Proving the ground-state spin of a seven-site cluster with 13 bonds as the repulsion varies

The seven sites have one orbital each, and the 13 bonds are 1–2–3–4–5–6, 1–6, 1–7, 2–5, 2–6, 3–6, 3–7, 4–7 and 5–7. The Hamiltonian is H = −t Σ hᵢⱼ + U Σ nᵢ↑nᵢ↓, where hᵢⱼ = Σσ (c†ᵢσ cⱼσ + h.c.) hops along a bond. Here t = 1, so energies are in units of t.

E(S) is the finite model's lowest energy with six electrons and total spin S. Which spin is lowest at each point of 0 ≤ U ≤ 1?

Lower bounds are rounded down, intervals where the spin is proved are rounded inwards, and those that contain a crossing outwards. Percentages come from the printed intervals.

The one-electron levels are −3.759, −1.191, −0.125, 0, 1, 1.286 and 2.789, so six free electrons close a shell below a gap of 0.125. Values on a grid prove nothing in between, but each E is a minimum of functions linear in U, and so is concave. It therefore lies above the chord through any two lower bounds, between their points, and below the straight line ⟨H(U)⟩ of any one trial state, whose slope is that state's number of doubly occupied sites. The lower bounds below come from verified Cholesky factorizations (the numbers of multiplets are 490 for S = 0 and 588 for S = 1; 1.0 s in all), and the lines from the lowest state at each point, rounded upwards.

U | E(0) ≥ | line above E(0) | E(1) ≥ | line above E(1) | other spins ≥
0 | −10.1502 | −10.1501 + 1.4642U | −10.0256 | −10.0255 + 1.0581U | −7.8345
0.3 | −9.7212 | −10.1398 + 1.3957U | −9.7155 | −10.0182 + 1.0094U | −7.6172
0.315 | −9.7003 | −10.1387 + 1.3923U | −9.7004 | −10.0175 + 1.007U | −7.6065
0.5 | −9.4545 | −9.9995 + 1.0902U | −9.5169 | −10.0053 + 0.9771U | −7.4758
1 | −8.9348 | −9.9242 + 0.9896U | −9.0485 | −9.9453 + 0.897U | −7.1348

The lines above E(1) from U = 0.5 and 1 meet at U ≈ 0.7491, at a height of −9.2734. The nearest rival chord, under E(0), is at −9.1956 there and clears both ends too, so S = 1 on that whole interval. Between U = 0 and 0.3, the chord under E(1) minus the line −10.1501 + 1.4642U above E(0) goes from 0.1245 to −0.00466, which gives S = 0 from 0 up to 0.289. Between U = 0.5 and 0.315, the chord under E(0) minus the line −10.0053 + 0.9771U above E(1) goes from 0.06225 to −0.0027865, which gives S = 1 from 0.5 down to 0.323. The points were chosen one at a time, each near the middle of a long stretch that was still open. Using every interval's chords and the lines from its two ends, they decide this much:

point added | proved | share of the range left open
0 and 1 | S = 0 on (0, 0.25); S = 1 on (0.65, 1) | 40%
0.5 | S = 0 on (0, 0.27); S = 1 on (0.35, 1) | 8.0%
0.3 | S = 0 on (0, 0.3138); S = 1 on (0.318, 1) | 0.42%
0.315 | S = 0 on (0, 0.31436); S = 1 on (0.31502, 1) | 0.066%

The singlet and the triplet cross somewhere in 0.31436 ≤ U ≤ 0.31502. At U = 0.315 their lines' slopes are 1.3923 and 1.007, so raising U favours the triplet.